Testing six moments of four fermion modes

The c are fermion operators, and n = c†c. Does any state have these means?
  (a) ⟨n₁⟩ = 0.36, ⟨n₂⟩ = 0.04, ⟨n₁n₃⟩ = 0.16, ⟨n₂n₄⟩ = 0, ⟨n₁c†₂c₄⟩ = 0.08, ⟨c†₁c†₄c₃c₂⟩ = 0
  (b) ⟨n₁⟩ = 0.38, ⟨n₂⟩ = 0.68, ⟨n₁n₃⟩ = 0.16, ⟨n₂n₄⟩ = 0.16, ⟨n₁c†₂c₄⟩ = 0.44, ⟨c†₁c†₄c₃c₂⟩ = −0.16
  (c) ⟨n₁⟩ = 0.25, ⟨n₂⟩ = 0.95, ⟨n₁n₃⟩ = 0.05, ⟨n₂n₄⟩ = 0.7, ⟨n₁c†₂c₄⟩ = −0.15, ⟨c†₁c†₄c₃c₂⟩ = −0.2
  (d) ⟨n₁⟩ = 1, ⟨n₂⟩ = 0.75, ⟨n₁n₃⟩ = 0.05, ⟨n₂n₄⟩ = 0.4, ⟨n₁c†₂c₄⟩ = 0.5, ⟨c†₁c†₄c₃c₂⟩ = 0.35

(a) For A = x₁·n₁ + x₂·c†₃c₁ + x₃·c†₄c₂ with real x, every state has ⟨A†A⟩ = xᵀMx ≥ 0 (the G condition). Here Mᵢⱼ is the real part of ⟨Oᵢ†Oⱼ⟩, for the operators O in A. The given means are real, so the adjoint of each operator has the same mean:
  M₁₁ = ⟨n₁⟩; M₁₂ = 0; M₁₃ = ⟨n₁c†₂c₄⟩
  M₂₂ = ⟨n₁⟩ − ⟨n₁n₃⟩; M₂₃ = −⟨c†₁c†₄c₃c₂⟩
  M₃₃ = ⟨n₂⟩ − ⟨n₂n₄⟩
With the given numbers, M = [[0.36, 0, 0.08], [0, 0.2, 0], [0.08, 0, 0.04]]. No principal 2 × 2 minor is negative. Completing squares,
  25xᵀMx = 5x₂² + (2x₁ + x₃)² + 5x₁².

No square has a negative coefficient, which proves nothing by itself. But the means are those of |1100⟩ + 2|1010⟩ + 2|1001⟩ + 4|0011⟩ (created in the order of the modes), of squared norm 25.

(b) With the given numbers, M = [[0.38, 0, 0.44], [0, 0.22, 0.16], [0.44, 0.16, 0.52]]. Completing squares,
  50xᵀMx = (1/11)(11x₂ + 8x₃)² + (1/19)(19x₁ + 22x₃)² − (1106/209)x₃².

The squared forms are independent, so a negative coefficient makes xᵀMx negative for some x, and no state has these means. For example, A = n₁ + c†₃c₁ − c†₄c₂ demands 2⟨n₁⟩ + ⟨n₂⟩ − ⟨n₁n₃⟩ − ⟨n₂n₄⟩ − 2⟨n₁c†₂c₄⟩ + 2⟨c†₁c†₄c₃c₂⟩ ≥ 0, but 2·0.38 + 0.68 − 0.16 − 0.16 − 2·0.44 + 2·(−0.16) = −0.08.

(c) With the given numbers, M = [[0.25, 0, −0.15], [0, 0.2, 0.2], [−0.15, 0.2, 0.25]]. Completing squares,
  20xᵀMx = 4(x₂ + x₃)² + (−3x₁ + x₃)² − 4x₁².

No state has these means: A = n₁ − 2c†₃c₁ + 2c†₄c₂ demands 5⟨n₁⟩ + 4⟨n₂⟩ − 4⟨n₁n₃⟩ − 4⟨n₂n₄⟩ + 4⟨n₁c†₂c₄⟩ + 8⟨c†₁c†₄c₃c₂⟩ ≥ 0, but 5·0.25 + 4·0.95 − 4·0.05 − 4·0.7 + 4·(−0.15) + 8·(−0.2) = −0.15.

(d) With the given numbers, M = [[1, 0, 0.5], [0, 0.95, −0.35], [0.5, −0.35, 0.35]]. Completing squares,
  20xᵀMx = 5(2x₁ + x₃)² + (1/2)(−7x₂ + 2x₃)² − (11/2)x₂².

No state has these means: A = n₁ − c†₃c₁ − 2c†₄c₂ demands 2⟨n₁⟩ + 4⟨n₂⟩ − ⟨n₁n₃⟩ − 4⟨n₂n₄⟩ − 4⟨n₁c†₂c₄⟩ − 4⟨c†₁c†₄c₃c₂⟩ ≥ 0, but 2 + 4·0.75 − 0.05 − 4·0.4 − 4·0.5 − 4·0.35 = −0.05.